Completing the square for He₆H¹²⁺ as a piece of the simple cubic lattice

Nuclei 1–7, of charges 2, 2, 2, 1, 2, 2, 2, are fixed at (0,1,1), (1,0,1), (1,1,0), (1,1,1), (1,1,2), (1,2,1) and (2,1,1), in units of 0.8. An electron in ℝ³, at distances r₁, …, r₇ from them, has H = −½Δ − 2/r₁ − 2/r₂ − 2/r₃ − 1/r₄ − 2/r₅ − 2/r₆ − 2/r₇ in atomic units. We bound its ground energy E from below by an inequality that holds point by point.

Bounds are rounded outwards (lower ones down, upper ones up), and the proved floor on W also leaves a small margin. Gaps, and the percentages of them closed, come from the printed numbers.

For any real vector field F, ‖∇ψ + Fψ‖² ≥ 0 shows that E is at least the infimum of W = V + ½div F − ½|F|², V being H's potential. With unit vectors uᵢ pointing away from the nuclei, div uᵢ = 2/rᵢ. So F = 2u₁ + 2u₂ + 2u₃ + u₄ + 2u₅ + 2u₆ + 2u₇ cancels V exactly, but reaches |F| = 13 far away and proves only E ≥ −84.5.

The point group Oh makes the sites within {1,2,3,5,6,7} equivalent. The distances are
site | to 1 | to 2 | to 3 | to 4 | to 5 | to 6 | to 7
1 | 0 | 1.13 | 1.13 | 0.8 | 1.13 | 1.13 | 1.6
4 | 0.8 | 0.8 | 0.8 | 0 | 0.8 | 0.8 | 0.8

Keep those cusps but let F = Σ fᵢuᵢ weaken with tᵢ = rᵢ/(rᵢ + 0.8). Then V + ½div F = Σ [(fᵢ − Zᵢ)/rᵢ + ½uᵢ·∇fᵢ], Zᵢ being the charges. Tuning the coefficients, and then searching among round ones nearby, gives
f₁ = 2 − 3.6t₁ − 2.8t₁² + 0.7t₁(t₂+t₃+t₅+t₆) − 1.1t₁t₄ + 3.1t₁t₇,
f₄ = 1 − 1.8t₄ + 1.3t₄² + 0.4t₄(t₁+t₂+t₃+t₅+t₆+t₇),
and the others by symmetry. Far away every t is 1, so Σ fᵢ = 6×0.4 + 2.9 = 5.3 and W = −14.045. At some nearer points, in floating point, with W from the two rounded columns before it:
point | all tᵢ | all fᵢ | V + ½div F | ½F² | W
midway 1–4 | 0.33 0.53 0.53 0.33 0.53 0.53 0.60 | 1.48 0.72 0.72 0.95 0.72 0.72 0.12 | −13.479 | 0.393 | −13.872
midway 1–2 | 0.41 0.41 0.55 0.41 0.55 0.61 0.61 | 1.24 1.24 0.65 1.00 0.65 0.16 0.16 | −12.149 | 2.088 | −14.237
0.8 beyond 1, seen from the centroid | 0.50 0.69 0.69 0.67 0.69 0.69 0.75 | 1.26 0.42 0.42 1.45 0.42 0.42 −0.21 | −5.372 | 8.039 | −13.411
At a nucleus W stays finite, but can depend on the direction of approach: −13.16 ± 0.49 at 1 and −14.00 at 4. The lowest value that a search finds is −14.530, at the distances 0.72, 1.4, 1.4, 0.77, 0.72, 0.72, 1.4 from the nuclei. Points prove nothing between them, so interval arithmetic covers space, up to symmetry, with about 20000 boxes, and proves W ≥ −14.54 in all of them and beyond. Hence E ≥ −14.54.

W is concave in the coefficients, so tuning them is a convex problem. The proved floors below come from unrounded coefficients, tuned with a penalty on their size and a margin far away to spare boxes; the last column is the optimum without those, on sample points and uncertified. If ten million boxes give no proof, the penalty is raised, and the table counts only the last try. Gaps are measured from the top of −14.1725 ≤ E ≤ −14.1694, which 20 Sturmian shells give in 0.8 s.
terms in fᵢ | coefficients | E ≥ | gap/(−E) | boxes | time | optimum
tᵢ | 2 | −19.5 | 38% | 1000 | 0.5 s | −19.4
up to tᵢ² | 4 | −16.3 | 15% | 200000 | 0.7 s | −16.1
up to tᵢ⁴ | 8 | −15.3 | 8.0% | 50000 | 0.6 s | −15.1
up to tᵢ², tᵢtⱼ | 8 | −14.34 | 1.2% | 4000000 | 21 s | −14.31
up to tᵢ³, tᵢtⱼ | 10 | −14.29 | 0.85% | 1000000 | 10 s | −14.20
up to tᵢ⁴, tᵢtⱼ, tᵢ²tⱼ, tᵢtⱼ² | 20 | −14.212 | 0.30% | 6000000 | 35 s | −14.184

From the optimum −16.1, two more powers of tᵢ close 52% of the gap, and the products tᵢtⱼ instead close 93%. Leaving out one product and its symmetric partners lowers the optimum −14.31 to −14.44 for t₁t₄ (0.8 apart), but widens the fourth row's optimal gap by under a fifth for t₁t₂ (1.13 apart) or t₁t₇ (1.6 apart).